At which order in the interaction does each density-matrix bound fail? Methylmagnesium chloride (CH₃MgCl), (6e, 6o)

The model geometry is C3v, with these bond lengths in Å: Mg–C 2.08; Mg–Cl 2.21; each C–H 1.10. Angles: C–Mg–Cl 180°, H1–C–Mg 111°. H is the Coulomb Hamiltonian of 6 electrons in the 6 active orbitals of a ¹A′ CASSCF/cc-pVDZ solution, with 16 inner orbitals (13 a′, 3 a″) kept full. The orbitals listed are the canonical Hartree–Fock orbitals of this H. This finite model is defined by its integrals in double precision, and its lower bounds say nothing about the continuum.

Orbitals (Cs labels; outer means beyond the valence shells):
1 (a′), 2 (a′), 3 (a″): Cl 3p
4 (a′), 5 (a′), 6 (a″): outer Cl d

The determinant Φ with occupations |222000⟩ lies at −698.8034 hartree. E is H's lowest singlet eigenvalue, in millihartree (mEh) from there, and −E will be called the correlation energy. Now let F be Φ's Fock operator and H(λ) = F + λ(H − F), with integrals again in double precision. E(λ) is its lowest singlet eigenvalue minus ⟨Φ|H(λ)|Φ⟩. How do the lower bounds on E(λ)/λ² depend on λ?

Energy bounds are rounded outwards (lower ones down, upper ones up). The gaps and percentages that follow come from the printed numbers, and are rounded up where marked ≤.

⟨H⟩ is linear in the one- and two-electron density matrices (the moments), so its minimum under conditions that every state obeys is a lower bound, here certified in interval arithmetic. The minimizing moments are called the optimum. With annihilators a, occupations n = a†a and their total N, ⟨B†B⟩ ≥ 0 for any linear combination B of monomials aa (D), a†a† (Q) or a†a (G). For aaa (T1) or a†aa (T2), the three-electron terms cancel in ⟨B†B + BB†⟩ ≥ 0. The moments are spin-invariant, and obey the sum rules ⟨X(N − 6)⟩ = ⟨XS_z⟩ = 0 for X = 1 or a†a.

The orbital energies are −490, −432, −432, 703, 759, 759 mEh. As λ → 0, E/λ² tends to the MP2 energy. In it, moving electrons i,j → a,b gives −c(x² + y² − xy)/Δ, with the repulsion integrals x = (i,a|j,b) and y = (i,b|j,a), the rise Δ in orbital energies, and c = 1, 2 or 4 orderings of the indices. The largest terms are:
1,3 → 4,6: (1,4|3,6) = 64 and (1,6|3,4) = −16, so −4×(64² + 16² + 64×16)/2384 = −9.0
1,2 → 4,5: (1,4|2,5) = −64 and (1,5|2,4) = 16, so −4×(64² + 16² + 64×16)/2384 = −9.0
2,3 → 5,6: (2,5|3,6) = −61 and (2,6|3,5) = −12, so −4×(61² + 12² − 61×12)/2382 = −5.3
1,1 → 4,4: (1,4|1,4) = 112, so −112²/2386 = −5.3
2,2 → 5,5: (2,5|2,5) = 84, so −84²/2382 = −3.0
3,3 → 6,6: (3,6|3,6) = 84, so −84²/2382 = −3.0
1,1 → 6,6: (1,6|1,6) = 83, so −83²/2498 = −2.8
From unrounded integrals, all terms add up to −41.04 (uncertified).

Bounds on E/λ², from above by the numerically exact full-CI state Ψ, with each gap as a share of that correlation energy. Pauli caps each spin orbital at one electron, and – was not solved.
λ | weight of Φ | upper | D+Pauli | DQ | DG | DQG | DQG+T1 | DQG+T1+T2
1/32 | 0.99998 | −41.207 | −3532 (8471%) | −193.6 (370%) | −46.36 (13%) | −43.92 (6.6%) | −41.435 (0.55%) | –
1/16 | 0.99993 | −41.376 | −1866 (4410%) | −195.0 (371%) | −46.57 (13%) | −44.10 (6.6%) | −41.604 (0.55%) | –
1/8 | 0.9997 | −41.7172 | −1035 (2381%) | −197.8 (374%) | −47.02 (13%) | −44.49 (6.6%) | −41.949 (0.56%) | −41.7174 (≤ 0.00048%)
1/4 | 0.9989 | −42.4195 | −626 (1376%) | −203.5 (380%) | −47.93 (13%) | −45.28 (6.7%) | −42.666 (0.58%) | −42.4204 (0.0021%)
1/2 | 0.9951 | −43.9129 | −437 (895%) | −216.2 (392%) | −49.91 (14%) | −46.98 (7.0%) | −44.226 (0.71%) | −43.9195 (0.015%)
1 | 0.977 | −47.3450 | −374 (690%) | −245.6 (419%) | −54.60 (15%) | −51.06 (7.8%) | −47.945 (1.3%) | −47.3990 (0.11%)
2 | 0.868 | −57.377 | −430 (649%) | −330 (475%) | −70.01 (22%) | −63.86 (11%) | −59.51 (3.7%) | −57.992 (1.1%)
−1/2 | 0.9962 | −38.5635 | −1272 (3198%) | −173.4 (350%) | −43.03 (12%) | −41.02 (6.4%) | −38.858 (0.76%) | −38.5678 (0.011%)
−1 | 0.987 | −36.3791 | −774 (2028%) | −158.6 (336%) | −40.47 (11%) | −38.78 (6.6%) | −36.843 (1.3%) | −36.4030 (0.066%)
seconds at λ = 1 | – | – | 0.04 | 0.05 | 0.09 | 0.1 | 0.2 | 0.8

If a gap in E goes as λᵖ, then doubling λ multiplies the gap in E/λ² by 2ᵖ⁻².
conditions | λ | p
D+Pauli | 1/32 to 1/16 | 2 + log₂(1824.624/3490.793) = 1.1
DQ | 1/32 to 1/16 | 2 + log₂(153.624/152.393) = 2.0
DG | 1/32 to 1/16 | 2 + log₂(5.194/5.153) = 2.0
DQG | 1/32 to 1/16 | 2 + log₂(2.724/2.713) = 2.0
DQG+T1 | 1/32 to 1/16 | 2 + log₂(0.228/0.228) = 2.0
DQG+T1+T2 | 1/2 to 1 | 2 + log₂(0.0540/0.0066) = 5.0
To judge by these couplings: D+Pauli fails already at first order; DQ, DG, DQG and DQG+T1 get the second-order (MP2) term wrong; DQG+T1+T2 has an error that falls much faster than λ².

An eigenvalue is the least value of a condition's mean square over B with coefficients of norm 1. These are uncertified, like the moments below (– if above −10⁻⁵).
λ | 1/8 | 1/4 | 1/2 | 1 | 2 | −1/2 | −1
G at the DQ optimum | −0.0092 | −0.038 | −0.15 | −0.57 | −1.7 | −0.10 | −0.28
T1 at the DQG optimum | −0.00005 | −0.00020 | −0.00085 | −0.0037 | −0.025 | −0.00066 | −0.0020
T2 at the DQG optimum | −0.00007 | −0.00027 | −0.0012 | −0.0052 | −0.037 | −0.00088 | −0.0030

At λ = 1/4, the DQ optimum violates G, for example on orbitals 1, 2 [Cl 3p]. Take B₁ = a†₂↓a₁↓ and B₂ = a†₁↑a₂↑.
rounded mean of | Ψ | DQ
B₁†B₁ = n₁↓(1−n₂↓) = n₁↓ − n₁↓n₂↓ | 0.0002 | 0.0000
B₂†B₂ = (1−n₁↑)n₂↑ = n₂↑ − n₁↑n₂↑ | 0.0005 | 0.0000
B₁†B₂ = a†₁↓a₂↓a†₁↑a₂↑ = a†₁↑a†₁↓a₂↓a₂↑ | 0.0001 | 0.0024
In the last column B₁ has a mean square of about zero, which by Cauchy–Schwarz leaves no room for such a cross term. For B = B₁ − B₂, ⟨B†B⟩ = 0.0000 + 0.0000 − 2×0.0024 = −0.0048, against 0.0005 in Ψ.

At λ = 1/4, the DQG optimum violates T1, for example on orbitals 1, 2 [Cl 3p] and 4, 5 [outer Cl d]. Take B₁ = a₅↓a₄↑a₂↑ and B₂ = a₄↓a₄↑a₁↑ (braces are anticommutators).
rounded mean of | Ψ | DQG
{B₁†, B₁} = n₂↑n₄↑n₅↓ + (1−n₂↑)(1−n₄↑)(1−n₅↓) = 1 − n₂↑ − n₄↑ − n₅↓ + n₂↑n₄↑ + n₂↑n₅↓ + n₄↑n₅↓ | 0.00017 | 0.00012
{B₂†, B₂} = n₁↑n₄↑n₄↓ + (1−n₁↑)(1−n₄↑)(1−n₄↓) | 0.00018 | −0.00003
{B₁†, B₂} = [n₄↑ + (1−n₄↑)]a†₂↑a†₅↓a₄↓a₁↑ = a†₂↑a†₅↓a₄↓a₁↑ | 0.00009 | 0.00013
The last column's −0.00003 for B₂ is already impossible, and the cross term makes it worse. For B = B₁ − B₂, ⟨B†B + BB†⟩ = 0.00012 − 0.00003 − 2×0.00013 = −0.00017, against 0.00017 in Ψ.

At λ = 1/4, the DQG optimum violates T2, for example on orbitals 1, 2 [Cl 3p] and 4, 5 [outer Cl d]. Take B₁ = a†₅↓a₅↑a₁↑ and B₂ = a†₄↓a₅↑a₂↑.
rounded mean of | Ψ | DQG
{B₁†, B₁} = n₁↑n₅↑(1−n₅↓) + (1−n₁↑)(1−n₅↑)n₅↓ = n₅↓ + n₁↑n₅↑ − n₁↑n₅↓ − n₅↑n₅↓ | 0.00017 | 0.00012
{B₂†, B₂} = n₂↑(1−n₄↓)n₅↑ + (1−n₂↑)n₄↓(1−n₅↑) | 0.00010 | −0.00002
{B₁†, B₂} = −[n₅↑ + (1−n₅↑)]a†₁↑a†₄↓a₅↓a₂↑ = −a†₁↑a†₄↓a₅↓a₂↑ | −0.00009 | −0.00013
The last column's −0.00002 for B₂ is already impossible, and the cross term makes it worse. For B = B₁ + B₂, ⟨B†B + BB†⟩ = 0.00012 − 0.00002 − 2×0.00013 = −0.00016, against 0.00009 in Ψ.

At λ = 2, the DQ optimum violates G, for example on orbitals 2, 3 [Cl 3p] and 5, 6 [outer Cl d]. Take B₁ = a†₅↓a₆↓ and B₂ = a†₂↑a₃↑.
rounded mean of | Ψ | DQ
B₁†B₁ = (1−n₅↓)n₆↓ = n₆↓ − n₅↓n₆↓ | 0.043 | 0.000
B₂†B₂ = (1−n₂↑)n₃↑ = n₃↑ − n₂↑n₃↑ | 0.032 | 0.000
B₁†B₂ = a†₆↓a₅↓a†₂↑a₃↑ = a†₂↑a†₆↓a₅↓a₃↑ | 0.008 | 0.398
In the last column B₁ has a mean square of about zero, which by Cauchy–Schwarz leaves no room for such a cross term. For B = B₁ − B₂, ⟨B†B⟩ = 0.000 + 0.000 − 2×0.398 = −0.796, against 0.059 in Ψ.

At λ = −1, the DG optimum violates Q, for example on orbitals 1 [Cl 3p] and 4, 5 [outer Cl d]. Take B₁ = a†₅↑a†₅↓, B₂ = a†₄↑a†₄↓ and B₃ = a†₁↑a†₁↓.
rounded mean of | Ψ | DG
B₁†B₁ = (1−n₅↑)(1−n₅↓) = 1 − n₅↑ − n₅↓ + n₅↑n₅↓ | 0.9933 | 0.9936
B₂†B₂ = (1−n₄↑)(1−n₄↓) = 1 − n₄↑ − n₄↓ + n₄↑n₄↓ | 0.9918 | 0.9917
B₃†B₃ = (1−n₁↑)(1−n₁↓) = 1 − n₁↑ − n₁↓ + n₁↑n₁↓ | 0.0030 | 0.0022
B₁†B₂ = a₅↓a₅↑a†₄↑a†₄↓ = a†₄↑a†₄↓a₅↓a₅↑ | 0.0015 | 0.0025
B₁†B₃ = a₅↓a₅↑a†₁↑a†₁↓ = a†₁↑a†₁↓a₅↓a₅↑ | 0.0259 | 0.0374
B₂†B₃ = a₄↓a₄↑a†₁↑a†₁↓ = a†₁↑a†₁↓a₄↓a₄↑ | 0.0402 | 0.0410
For B = B₁ + B₂ − 19B₃, the last column gives ⟨B†B⟩ = 0.9936 + 0.9917 + 361×0.0022 + 2×0.0025 − 38×0.0374 − 38×0.0410 = −0.1947, against 0.5593 in Ψ.

The DQ gap is 27 times the DG gap with repulsion (λ = 1), and 30 times it with attraction (λ = −1).